A spin-1 Coulomb problem with Weyl spin–orbit coupling

In effective atomic units, H = ½p² + S·p − 1/r, with spin-1 matrices S. Enclose E, the second level with total angular momentum J = 1, in the 3D continuum.

Bounds are rounded outwards (lower ones down, upper ones up), and each ε up to which W ≥ 0 is proved is rounded down. Gaps and percentages come from the printed numbers.

Without the attraction, H₀ has the lowest band ½p² − √(p_x² + p_y² + p_z²). Its minimum is at |p| = 1, where the energy is E₀ = −1²/2 = −0.5.

Giving 0.165p² to the attraction puts its second level in this sector, n = 2, at −0.125/0.33. Then the band of H₀ − 0.165p² starts at −1²/1.34 = −50/67. Together, E ≥ −1.1251.

To prove E ≥ ε, show that H − ε has at most one negative eigenvalue. For a share t of the kinetic energy, write H − ε = [t(p² + λ²)/2 − 1/r] + W. The bracket is diagonal in the Sturmians, which are Coulomb functions with the common exponent λ and ⟨1/r⟩ = 1, here times i^ℓ. Its entries are tλn − 1, with n = radial nodes + ℓ + 1, so only the first few are negative. If W ≥ 0, then W ≥ WP(PWP)⁻¹PW for any projector P (Aronszajn), and with P on a few Sturmians that leaves a finite matrix.

Now P takes all Sturmians with n ≤ N. The upper bound is Rayleigh–Ritz's in the same shells, with its own λ, and both are checked in interval arithmetic.
N | functions | λ | t | lower | upper | gap/binding | seconds, given λ
2 | 3 | 1.4 | 0.27 | −0.98 | −0.12 | 3.5 | 0.007
3 | 6 | 1.3 | 0.25 | −0.88 | −0.50 | 1.5 | 0.008
5 | 12 | 1.3 | 0.19 | −0.780 | −0.714 | 0.27 | 0.008
7 | 18 | 1.3 | 0.174 | −0.7527 | −0.7417 | 0.045 | 0.009
10 | 27 | 1.3 | 0.17 | −0.74724 | −0.74669 | 0.0022 | 0.008
14 | 39 | 1.3 | 0.17 | −0.7469788 | −0.7469716 | 2.9e-5 | 0.009
20 | 57 | 1.3 | 0.17 | −0.7469756428 | −0.7469756354 | 3.0e-8 | 0.01
The binding energy obeys 0.2469756354 ≤ E₀ − E ≤ 0.2469756428, and relative gaps use its lower end. The earlier lower bound falls short of the best upper one by 153% (shared kinetic energy).

At N = 14 and λ = 1.3, a small t leaves more Sturmians with tλn < 1, and a large t makes W ≥ 0 fail sooner:
t | 1/(tλ) | W ≥ 0 is proved up to ε = | lower
0.02 | 38.5 | −0.5272 | none found
0.04 | 19.2 | −0.5547 | none found
0.09 | 8.55 | −0.6256 | −0.747003
0.17 | 4.52 | −0.7461 | −0.7469788
0.34 | 2.26 | −1.0449 | −1.045

The best Ritz function's moments (uncertified) are ⟨1/r⟩ ≈ 0.391, ⟨r⟩ ≈ 3.27 and ⟨S·p⟩ ≈ −1.10. The weights of ℓ = 0, 1 and 2 are 0.3777, 0.4850 and 0.1373.

Other levels, bounded the same way:
sector | level | lower | upper | level − E ≥ | ≤
J = 2 | 1 | −0.87781 | −0.87780 | −0.13084 | −0.13082
J = 3 | 1 | −0.75881 | −0.75877 | −0.01184 | −0.01179
J = 1 | 1 | −1.29247 | −1.29246 | −0.54550 | −0.54548

Varying a factor on the coupling:
factor | E₀ | binding at least | at most
0.3 | −0.045 | 0.15593 | 0.15594
0.7 | −0.245 | 0.21269 | 0.21270
1 | −0.5 | 0.24697 | 0.24698
1.4 | −0.98 | 0.28318 | 0.28319